Sharing the field among bonds: the XYZ model in a field on an open chain of four sites

Each site has a spin ½ with Pauli matrices X, Y, Z, and a string is a product of these. Enclose the lowest eigenvalue E₀ of
  (a) H = −2X₁X₂ − Y₁Y₂ + 4X₂X₃ − Y₂Y₃ − Z₂Z₃ + 4X₃X₄ − Y₃Y₄ − Z₃Z₄ − 8Z₁ − 3Z₂ − 6Z₃ − 6Z₄
  (b) H = −7X₁X₂ + Y₁Y₂ + 2Z₁Z₂ − 17X₂X₃ − Y₂Y₃ + Z₂Z₃ − 7X₃X₄ + Y₃Y₄ + 2Z₃Z₄ − 3Z₁ − 9Z₂ − 9Z₃ − 3Z₄
  (c) H = −2X₁X₂ − Z₁Z₂ + 2X₂X₃ − Y₂Y₃ − Z₂Z₃ − 2X₃X₄ − Z₃Z₄ − 8Z₁ − 8Z₂ − 8Z₃ − 8Z₄
  (d) H = −18X₁X₂ − 2Y₁Y₂ − 9X₂X₃ − Y₂Y₃ − 18X₃X₄ − 2Y₃Y₄ − 6Z₁ − 9Z₂ − 9Z₃ − 6Z₄

Bounds are rounded outwards (lower ones down, upper ones up). Percentages come from the rounded numbers as printed.

(a) Giving each term its own lowest eigenvalue, E₀ ≥ −38. On one bond, ZZ = q = ±1 is conserved, so YY = −qXX and the second Z is q times the first. That leaves two anticommuting strings, so xXX + yYY + zZZ with fields −b and −b′ has the lowest level qz − √((x − qy)² + (b + qb′)²), listed below for q = 1 and then −1. Each site's field may be divided among its bonds so as to raise the total. Split H into the left sides of
  −2X₁X₂ − Y₁Y₂ − 8Z₁ − (1/2)Z₂ ≥ min(−√(1² + (17/2)²), −√(3² + (15/2)²)) = −√293/2
  4X₂X₃ − Y₂Y₃ − Z₂Z₃ − (5/2)Z₂ − (9/2)Z₃ ≥ min(−1 − √(5² + 7²), 1 − √(3² + 2²)) = −1 − √74
  4X₃X₄ − Y₃Y₄ − Z₃Z₄ − (3/2)Z₃ − 6Z₄ ≥ min(−1 − √(5² + (15/2)²), 1 − √(3² + (9/2)²)) = −1 − 5√13/2
So E₀ ≥ −2 − 5√13/2 − √74 − √293/2 ≥ −28.1749.

For an upper bound, start from the state with Z₁ = Z₂ = Z₃ = Z₄ = 1. With c = cos θ and s = sin θ, U = exp(iθG/2) has U†PU = cP + i·sPG if P anticommutes with G. Apply U in turn for
  G = X₂Y₃, c₁ = 15/17, s₁ = 8/17
  G = X₃Y₄, c₂ = 12/13, s₂ = 5/13
Only products of the fixed strings have nonzero means in the starting state, so ⟨X₁X₂⟩ = ⟨Y₁Y₂⟩ = 0, ⟨X₂X₃⟩ = −s₁ = −8/17, ⟨Y₂Y₃⟩ = s₁c₂ = 96/221, ⟨Z₂Z₃⟩ = ⟨Z₄⟩ = c₂ = 12/13, ⟨X₃X₄⟩ = −s₂ = −5/13, ⟨Y₃Y₄⟩ = c₁s₂ = 75/221, ⟨Z₃Z₄⟩ = ⟨Z₂⟩ = c₁ = 15/17, ⟨Z₁⟩ = 1, ⟨Z₃⟩ = c₁c₂ = 180/221. This gives ⟨H⟩ = 4·(−8/17) − 96/221 − 12/13 + 4·(−5/13) − 75/221 − 15/17 − 8 − 3·(15/17) − 6·(180/221) − 6·(12/13) = −5983/221 ≤ −27.0723.

Hence −28.1749 ≤ E₀ ≤ −27.0723, a gap of 4.1% of the trial energy's depth below the spectrum's mean (at 0). Numerically (uncertified) E₀ ≈ −27.1435, so the lower bound has 94% of the slack.

(b) Term by term, E₀ ≥ −63. Split H into the left sides of
  −7X₁X₂ + Y₁Y₂ + 2Z₁Z₂ − 3Z₁ − 3Z₂ ≥ min(2 − √(8² + 6²), −2 − √(6² + 0²)) = −8
  −17X₂X₃ − Y₂Y₃ + Z₂Z₃ − 6Z₂ − 6Z₃ ≥ min(1 − √(16² + 12²), −1 − √(18² + 0²)) = −19
  −7X₃X₄ + Y₃Y₄ + 2Z₃Z₄ − 3Z₃ − 3Z₄ ≥ −8
So E₀ ≥ −35.

Both values of q tie on every bond, as these fields are tuned to make a product state exact. With ⟨Z⟩ = 1/3 and ⟨X⟩ = 2√2/3 on every site, ⟨H⟩ = −31·(8/9) + 5·(1/9) − 24·(1/3) = −35. The bounds meet, so E₀ = −35.

(c) Term by term, E₀ ≥ −42. Split H into the left sides of
  −2X₁X₂ − Z₁Z₂ − 8Z₁ − Z₂ ≥ min(−1 − √(2² + 9²), 1 − √(2² + 7²)) = −1 − √85
  2X₂X₃ − Y₂Y₃ − Z₂Z₃ − 7Z₂ − 7Z₃ ≥ min(−1 − √(3² + 14²), 1 − √(1² + 0²)) = −1 − √205
  −2X₃X₄ − Z₃Z₄ − Z₃ − 8Z₄ ≥ −1 − √85
So E₀ ≥ −3 − 2√85 − √205 ≥ −35.7570.

For an upper bound, take these blocks side by side (unnormalized, with Z = 1 on ↑):
  7|↑↑↑⟩ − |↑↓↓⟩ on sites 1, 2 and 3, with ⟨Z₁⟩ = ⟨Z₂Z₃⟩ = 1, ⟨Z₂⟩ = ⟨Z₃⟩ = ⟨Z₁Z₂⟩ = 24/25, ⟨X₃⟩ = ⟨X₁X₂⟩ = 0, ⟨X₂X₃⟩ = −7/25, ⟨Y₂Y₃⟩ = 7/25
  |↑⟩ on site 4, with ⟨X₄⟩ = 0, ⟨Z₄⟩ = 1
A term's mean is the product of its parts' means in the blocks. This gives ⟨H⟩ = −24/25 + 2·(−7/25) − 7/25 − 1 − 24/25 − 8 − 8·(24/25) − 8·(24/25) − 8 = −35.12.

Hence −35.7570 ≤ E₀ ≤ −35.12, a gap of 1.8% of the trial energy's depth below the spectrum's mean (at 0). Numerically E₀ ≈ −35.4822, so the upper bound has 57% of the slack.

(d) Term by term, E₀ ≥ −80. Split H into the left sides of
  −18X₁X₂ − 2Y₁Y₂ − 6Z₁ − 6Z₂ ≥ min(−√(16² + 12²), −√(20² + 0²)) = −20
  −9X₂X₃ − Y₂Y₃ − 3Z₂ − 3Z₃ ≥ min(−√(8² + 6²), −√(10² + 0²)) = −10
  −18X₃X₄ − 2Y₃Y₄ − 6Z₃ − 6Z₄ ≥ −20
So E₀ ≥ −50.

With ⟨Z⟩ = 1/3 and ⟨X⟩ = 2√2/3 on every site, ⟨H⟩ = −45·(8/9) − 30·(1/3) = −50. The bounds meet, so E₀ = −50.